Relaxation of a shock in a biased exclusion process with up to 4 particles a site

A particle hops from a site with a to a neighbour with b at rate u(a)v(b) times 16/17 to the right and 1/17 to the left, where u(1…4) = 1, 1, 2, 2 and v(0…3) = 3, 2, 2, 1. Detailed balance makes minus the generator similar to a symmetric H = Σhᵢ on the infinite chain. Bound Δ, the infimum of its positive spectrum over finite changes to the empty chain, the full chain and the kink that is empty on the left and full on the right.

All bounds are rounded outwards (lower ones down, upper ones up). The percentage width comes from the printed bounds, as does the percentage after “at least”, which is rounded down.

By occupations, minus the generator has these nonzero blocks on one bond:
01 10: [[3,−3], [−48,48]]/17, eigenvalues 0, 3
02 11 20: [[3,−3,0], [−32,34,−2], [0,−48,48]]/17, characteristic polynomial x(289x² − 1445x + 1686), eigenvalues 0, (85 − √481)/34, (85 + √481)/34
03 12 21 30: [[6,−6,0,0], [−32,34,−2,0], [0,−32,34,−2], [0,0,−96,96]]/17, characteristic polynomial x(289x³ − 2890x² + 8220x − 6936), eigenvalues 0, 1.60, 2.58, 5.82
04 13 22 31 40: [[6,−6,0,0,0], [−16,20,−4,0,0], [0,−32,34,−2,0], [0,0,−64,65,−1], [0,0,0,−96,96]]/17, eigenvalues 0, 1.07, 2.22, 3.89, 5.82
14 23 32 41: [[4,−4,0,0], [−16,20,−4,0], [0,−64,65,−1], [0,0,−64,64]]/17, characteristic polynomial x(289x³ − 2601x² + 6952x − 4880), eigenvalues 0, 1.10, 3.47, 4.43
24 33 42: [[4,−4,0], [−32,34,−2], [0,−64,64]]/17, eigenvalues 0, 2, 4
34 43: [[2,−2], [−32,32]]/17, eigenvalues 0, 2
The largest eigenvalue of any block is at most 59/10. The slowest blocks on two bonds are
3 particles: eigenvalues 0, 1.49, 2.34, 2.51, 3.28, …
4 particles: eigenvalues 0, 0.997, 2.11, 2.42, 3.03, …
5 particles: eigenvalues 0, 1.08, 2.12, 2.84, 3.02, …
6 particles: eigenvalues 0, 1.60, 1.96, 2.47, 3.11, …
7 particles: eigenvalues 0, 1.45, 2.00, 2.49, 2.56, …
8 particles: eigenvalues 0, 0.958, 1.98, 2.10, 3.00, …
9 particles: eigenvalues 0, 0.987, 2.10, 2.94, 3.63, …
244 334 343 424 433 442: [[4,−4,0,0,0,0], [−32,36,−2,−2,0,0], [0,−32,34,0,−2,0], [0,−64,0,68,−4,0], [0,0,−32,−32,66,−2], [0,0,0,0,−64,64]]/17, eigenvalues 0, 26/17, 42/17, 52/17, 4, …
344 434 443: [[2,−2,0], [−32,34,−2], [0,−32,32]]/17, eigenvalues 0, 26/17, 42/17

Upper bounds. A lone particle or hole has the band w(1 − (8/17)cos k), with w = 3 or 2, so Δ ≤ 18/17. A kink's sector has exactly one zero mode, so by min–max the second level of any truncation is at least Δ. The configurations …0044…, …001344…, …0010344…, …002244…, …0014344… give [[6,−6,0,0,0], [−16,25,−3,−4,−2], [0,−48,59,0,0], [0,−32,0,41,0], [0,−32,0,0,41]]/17, whose lowest level is about 0.0273 and whose second is at most 1.15. A droplet, a few particles in the empty chain or holes in the full one, has no zero mode, so its first level counts. It is taken up to translation, at k = 0. Keeping more and more configurations:
sector of | configurations kept | Δ ≤ | seconds, including any abandoned larger truncations
…0044… | 5, 23, 226 | 1.15, 0.902, 0.87137 | 0.7
…00144… | 7, 29, 272 | 1.15, 0.966, 0.939 | 0.7
…00244… | 8, 32, 290 | 1.84, 1.31, 1.13 | 1
…00344… | 7, 29, 272 | 1.85, 1.32, 1.14 | 0.7
…00200… | 3, 5, 9, 15, 31 | 2.37, 2.34, 2.34, 2.34, 2.34 | 0.05
…00300… | 6, 15, 45, 120, 496 | 3.48, 3.35, 3.35, 3.35, 3.35 | 1
…00400… | 7, 22, 95, 372 | 4.43, 4.00, 3.96, 3.96 | 0.9
…004100… | 12, 45, 238 | 5.09, 4.68, 4.64 | 1
…44244… | 3, 5, 9, 15, 31 | 2.37, 2.21, 2.15, 2.13, 2.13 | 0.04
…44144… | 6, 15, 45, 120, 496 | 3.29, 3.16, 3.12, 3.12, 3.12 | 0.9
…44044… | 7, 22, 95, 372 | 4.20, 3.89, 3.84, 3.84 | 1
…440344… | 12, 45, 238 | 4.66, 4.42, 4.40 | 1

Lower bounds. Let εₘ be the least nonzero level of m consecutive terms with open ends. Terms more than 1 apart commute, so their products are ≥ 0, and ‖h‖ ≤ 5.9. Squaring the block and adding its translates, as Knabe did, then gives Δ ≥ (mεₘ − 5.9)/(m − 1), which no length below makes positive. More flexibly, a semidefinite program makes Σᵢⱼhᵢhⱼ/(m − |i − j|) − γΣhᵢ/m + Y⊗1 − 1⊗Y ≥ 0 on the block, where Y acts on the excited states of m − 1 terms, within each class of strings that they connect. Over all translates Y cancels and only distant products are missing, so H² ≥ γH and Δ ≥ γ.
m | largest matrix | εₘ ≥ | particles in it | unknowns in Y | γ | seconds
2 | 19 | 0.9583 | 8 | 30 | 0.8646 | 0.08
3 | 85 | 0.9041 | 8 | 813 | 0.87050 | 0.7
4 | 381 | 0.8855 | 12 | – | not run | 0.5

What mattered at m = 3. Each version of that inequality is limited by a worst block state (uncertified), whose products at distance 0, 1, … add up to about the best γ, in units of its energy. With Y = 0 it has 6, 81, 13% of its energy on successive terms, whereas Y forces equal shares.
version | % of its energy in the leading parts of h, by particles n on the bond | products by distance | γ
Y = 0 | n = 4: 79, n = 7: 10, n = 1: 5, n = 6: 3, the rest: 3 | 1.301, −0.572, 0.002 | 0.731
no products beyond distance 1 | n = 4: 78, n = 7: 14, n = 1: 4, n = 6: 2, the rest: 2 | 1.308, −0.442 | 0.8663
full | n = 4: 78, n = 7: 13, n = 1: 4, n = 6: 2, the rest: 3 | 1.305, −0.436, 0.002 | 0.87050

So 0.87050 ≤ Δ ≤ 0.87137, a width of 0.10% of the upper bound. The sector of …0044… therefore has a level at least 17% below the lone particle's and hole's bands.